Stability against breakup of charges (−1, −1, −1, −1, +4) of masses (10, 10, 1.5, 1.5, 1) in a plane

Five point charges move in a continuous plane, with H = Σ pᵢ²/2mᵢ + Σᵢ<ⱼ qᵢqⱼ/rᵢⱼ and ħ = 1. Particles 1 to 5 have charges −1, −1, −1, −1, +4 and masses 10, 10, 1.5, 1.5, 1. E is the bottom of the spectrum, at zero total momentum, with identical particles symmetric in space. Labels such as 15 name groups of particles. Is there a bound state, and by how much?

All bounds are rounded outwards (lower ones down, upper ones up). Percentages come from the printed numbers and, except the first trial function's, are rounded down.

By the HVZ theorem the continuum starts at the lowest breakup into two fragments. A trial energy proves binding only against lower bounds on those. A fragment with no attraction counts as 0, and a pair with attraction −g/r and ν = 1/mᵢ + 1/mⱼ has −2g²/ν. Triples are bounded below by a verified local energy (Barta) or by their pairs, and quadruples by a splitting into triples. Upper bounds come from Gaussians or from their own breakups. Rounded outwards:
15, 25: g = 4, ν = 1.1, energy [−29.091, −29.090]
35, 45: g = 4, ν = 5/3, energy −19.2
125: [−60.726, −60.519], at least 100% below its pair 15
135, 145, 235, 245: [−46.056, −45.880], at least 57% below its pair 15
345: [−34.901, −34.821], at least 81% below its pair 35
1235, 1245: [−73.903, −70.603]
1345, 2345: [−59.199, −56.957]

The breakups, up to symmetry, are:
fragments | their charges | energy
1235 + 4 | +1, −1 | [−73.903, −70.603]
125 + 34 | +2, −2 | [−60.726, −60.519]
1345 + 2 | +1, −1 | [−59.199, −56.957]
135 + 24 | +2, −2 | [−46.056, −45.880]
345 + 12 | +2, −2 | [−34.901, −34.821]
134 + 25 | −3, +3 | [−29.091, −29.090]
123 + 45 | −3, +3 | −19.2
1234 + 5 | −4, +4 | 0
The lowest is 1235 + 4. If the lowest breakup has oppositely charged fragments, their 1/r tail binds them. Here every breakup is of that type. So the system is bound whatever a trial function gives.

A first trial function is exp(−Σ aᵢⱼrᵢⱼ²), with a₁₅ = a₂₅ = 16, a₃₅ = a₄₅ = 2.3 and the rest zero. Its kinetic energy is Σaν ≈ (2 × 16 × 1.1 + 2 × 2.3 × 5/3) ≈ 42.9. Each ⟨1/r⟩ is √(2π/Ω), where Ω is the pair's resistance in a network of conductances aᵢⱼ: Ω₁₂ = 0.1250, Ω₁₃ = Ω₁₄ = Ω₂₃ = Ω₂₄ = 0.4973, Ω₁₅ = Ω₂₅ = 0.06250, Ω₃₄ = 0.8696, Ω₃₅ = Ω₄₅ = 0.4348. The potential energy is 7.090 + 4 × 3.555 − 8 × 10.03 + 2.688 − 8 × 3.801 ≈ −86.7. The total, about −43.8, is 41% short of −73.903.

Sums of such Gaussians, symmetrized and with every aᵢⱼ locally optimized as a random search adds terms, under a growing cap on their widths, give in ball arithmetic the upper bounds U. Margins are relative, and rounded down.
Gaussians | U | margin below −73.903 | below −70.603 (no proof) | seconds
1 | −62.2 | −15.9% | −12.0% | 0.03
4 | −73.4 | −0.681% | 3.96% | 0.1
12 | −75.2 | 1.75% | 6.51% | 0.7
35 | −75.679 | 2.40% | 7.18% | 2.2
100 | −75.749 | 2.49% | 7.28% | 7.2
300 | −75.758 | 2.51% | 7.30% | 42

U first passes −73.903 with 12 Gaussians. The system is bound, by at least 1.85. A separate splitting of H into triples gives E ≥ −83.50, so the binding energy is at most 12.9.

In the last trial state (⟨1/r⟩ is rounded so as to raise the energy, and ⟨r⟩ is uncertified):
pairs | qᵢqⱼ | ⟨1/r⟩ | ⟨r⟩ | ⟨r⟩ of the pair alone
12 | +1 | 12.976 | 0.117 | –
13, 14, 23, 24 | +1 | 6.5974 | 0.265 | –
15, 25 | −4 | 16.594 | 0.114 | 0.138
34 | +1 | 4.3828 | 0.376 | –
35, 45 | −4 | 7.8135 | 0.260 | 0.208